Effective mass along ∇x from the ground state's density, in a simple cubic lattice with space group Pn3̄m

In the infinite continuum, H = −∇² + (∇²√ρ)/√ρ has ground state √ρ, where

ρ = 1 + 0.9 C₁ − 0.25 C₂
C₁ = cos x cos y cos z
C₂ = cos 2x sin y sin z + cyclic

For small k along ∇x the lowest band is φ|k|². Bound φ = m/m*, which is also a mean-field condensate's superfluid fraction at this density. “+ cyclic” adds the two images, under x → y → z → x, of all the terms before it in its sum.

Bounds are rounded outwards (lower ones down, upper ones up). Percentages come from the printed numbers.

For periodic u, the state √ρ exp(iκ(x + u)) has energy κ²J, where J = ⟨ρ|∇(x + u)|²⟩ is a mean over the cell. The best u is exact to order κ², so φ = min J. Subdividing the cell proves 0.09 ≤ ρ ≤ 1.91, so φ ≥ 0.09. By Cauchy–Schwarz, any conserved current also gives a lower bound. A uniform one gives φ ≥ 1/⟨1/ρ⟩ ≥ 0.82, and straight streamlines (Leggett) the mean of each line's harmonic mean, φ ≥ 0.85. At fixed x, ρ averages to 1, so no u(x) improves on φ ≤ 1.

Any u has a residual r = ∇·ρ∇(x + u), and correcting it would lower J by exactly ⟨r (−∇·ρ∇)⁻¹ r⟩. Replacing ρ there by its extremes puts the minimum between J − R/0.09 and J − R/1.91, where R = ⟨r (−∇²)⁻¹ r⟩. These 26 waves are needed, with −∇²f = tf:

wave | t | mean square
f₁ = sin x cos y cos z | 3 | 1/8
f₂ = sin 2x sin y sin z | 6 | 1/8
f₃ = cos x cos 2y sin z + cos x sin y cos 2z | 6 | 1/4
f₄ = cos x sin y + cos x sin z | 2 | 1/2
f₅ = sin 2x | 4 | 1/2
f₆ = sin 2y cos z + cos y sin 2z | 5 | 1/2
f₇ = sin 2x cos 2y + sin 2x cos 2z | 8 | 1/2
f₈ = cos 2x sin 2y cos z + cos 2x cos y sin 2z | 9 | 1/4
f₉ = sin x sin 2y sin 2z | 9 | 1/8
f₁₀ = cos 3x sin y + cos 3x sin z | 10 | 1/2
f₁₁ = cos x sin 3y + cos x sin 3z | 10 | 1/2
f₁₂ = sin 2x cos 2y cos 2z | 12 | 1/8
f₁₃ = cos 3y sin 2z + sin 2y cos 3z | 13 | 1/2
f₁₄ = cos 3x cos 2y sin z + cos 3x sin y cos 2z | 14 | 1/4
f₁₅ = sin 2x sin 3y sin z + sin 2x sin y sin 3z | 14 | 1/4
f₁₆ = cos x sin 3y cos 2z + cos x cos 2y sin 3z | 14 | 1/4
f₁₇ = sin 4x | 16 | 1/2
f₁₈ = sin 3x sin 2y sin 2z | 17 | 1/8
f₁₉ = cos 2x cos 3y sin 2z + cos 2x sin 2y cos 3z | 17 | 1/4
f₂₀ = cos 3x sin 3y + cos 3x sin 3z | 18 | 1/2
f₂₁ = sin 4x cos 2y + sin 4x cos 2z | 20 | 1/2
f₂₂ = sin 2x cos 4y + sin 2x cos 4z | 20 | 1/2
f₂₃ = cos 3x sin 3y cos 2z + cos 3x cos 2y sin 3z | 22 | 1/4
f₂₄ = sin 2x sin 3y sin 3z | 22 | 1/8
f₂₅ = sin 4x cos 2y cos 2z | 24 | 1/8
f₂₆ = sin 2x cos 4y cos 2z + sin 2x cos 2y cos 4z | 24 | 1/4

∇x·∇C₁ = −f₁ and ∇x·∇C₂ = −2 f₂ + f₃. So u = 0 has r = −0.9 f₁ + 0.5 f₂ − 0.25 f₃ and R = 0.9²×(1/8)/3 + 0.5²×(1/8)/6 + 0.25²×(1/4)/6 ≈ 0.041563, giving 0.538 ≤ φ ≤ 0.979, which gains nothing from below. Next vary u in f₁, f₂ and f₃.

−∇·(C₁∇f₁) = (1/4) f₅ + (1/2) f₇ + (3/4) f₁₂
−∇·(C₂∇f₁) = (1/8) f₆ − (3/8) f₈ − (3/8) f₉ + (5/8) f₁₃ + (7/8) f₁₈ − (7/8) f₁₉
−∇·(C₁∇f₂) = (3/4) f₉ + (5/4) f₁₈
−∇·(C₂∇f₂) = (3/8) f₃ − (1/8) f₄ + (5/8) f₁₀ + (5/8) f₁₁ − (7/8) f₁₄ − (7/8) f₁₆ + f₁₇ − (9/8) f₂₀ − (5/4) f₂₁ + (11/8) f₂₃ + (3/2) f₂₅
−∇·(C₁∇f₃) = (1/2) f₆ + (3/4) f₈ + f₁₃ + (5/4) f₁₉
−∇·(C₂∇f₃) = (3/4) f₂ + (3/8) f₃ − (1/8) f₄ + (1/2) f₅ − (1/2) f₇ − (5/8) f₁₀ + (5/8) f₁₁ + (7/8) f₁₄ − (7/4) f₁₅ − (7/8) f₁₆ + (9/8) f₂₀ + (5/4) f₂₂ − (11/8) f₂₃ + (11/4) f₂₄ − (3/2) f₂₆

With coefficients c₁, c₂ and c₃, J = 1 + 0.225 c₁ − 0.125 c₂ + 0.125 c₃ + 0.375 c₁² + 0.75 c₂² − 0.046875 c₂c₃ + 1.4765625 c₃². Near its minimum, u = −0.3 f₁ + 0.08 f₂ − 0.04 f₃ has J ≈ 0.9586 and
r = 0.0125 f₂ − 0.00625 f₃ − 0.00125 f₄ + 0.0625 f₅ + 0.008625 f₆ + 0.14 f₇ + 0.055125 f₈ − 0.025875 f₉ + 0.01875 f₁₀ + 0.00625 f₁₁ + 0.2025 f₁₂ − 0.010875 f₁₃ − 0.02625 f₁₄ + 0.0175 f₁₅ − 0.00875 f₁₆ + 0.02 f₁₇ − 0.155625 f₁₈ + 0.110625 f₁₉ − 0.03375 f₂₀ − 0.025 f₂₁ − 0.0125 f₂₂ + 0.04125 f₂₃ − 0.0275 f₂₄ + 0.03 f₂₅ + 0.015 f₂₆.
Then R ≈ 0.00274 (its largest parts being 45% from f₇, 18% from f₅ and 16% from f₁₂), so 0.928 ≤ φ ≤ 0.958. The best u has the symmetry of ∇x·∇ρ, and all such waves up to a cutoff give:

symmetrized waves in u | J ≤ | φ ≥ | φ ≤ | width/(1 − φ) | time
6 with t ≤ 6 | 0.959 | 0.931 | 0.957 | 58% | 3 ms
14 with t ≤ 12 | 0.9559 | 0.9482 | 0.9555 | 16% | 1 ms
32 with t ≤ 21 | 0.9552 | 0.9538 | 0.9551 | 2.9% | 1 ms
73 with t ≤ 38 | 0.95498 | 0.95480 | 0.95497 | 0.38% | 11 ms
161 with t ≤ 67 | 0.954953 | 0.954928 | 0.954952 | 0.053% | 16 ms
358 with t ≤ 116 | 0.9549481 | 0.9549466 | 0.9549480 | 0.0031% | 48 ms

So 1.0471774 ≤ m*/m ≤ 1.0471790. Second order in ρ − 1 gives 1 − 0.041563, which is provably too high, by about 7.7% of 1 − φ.

Changing the modulation gives:

ρ | second order | certified φ
1 + 0.45 C₁ − 0.125 C₂ | 0.9896 | [0.9894, 0.9895]
1 − 0.25 C₂ | 0.9922 | [0.9921, 0.9922]
1 + 0.9 C₁ | 0.9663 | [0.9634, 0.9635]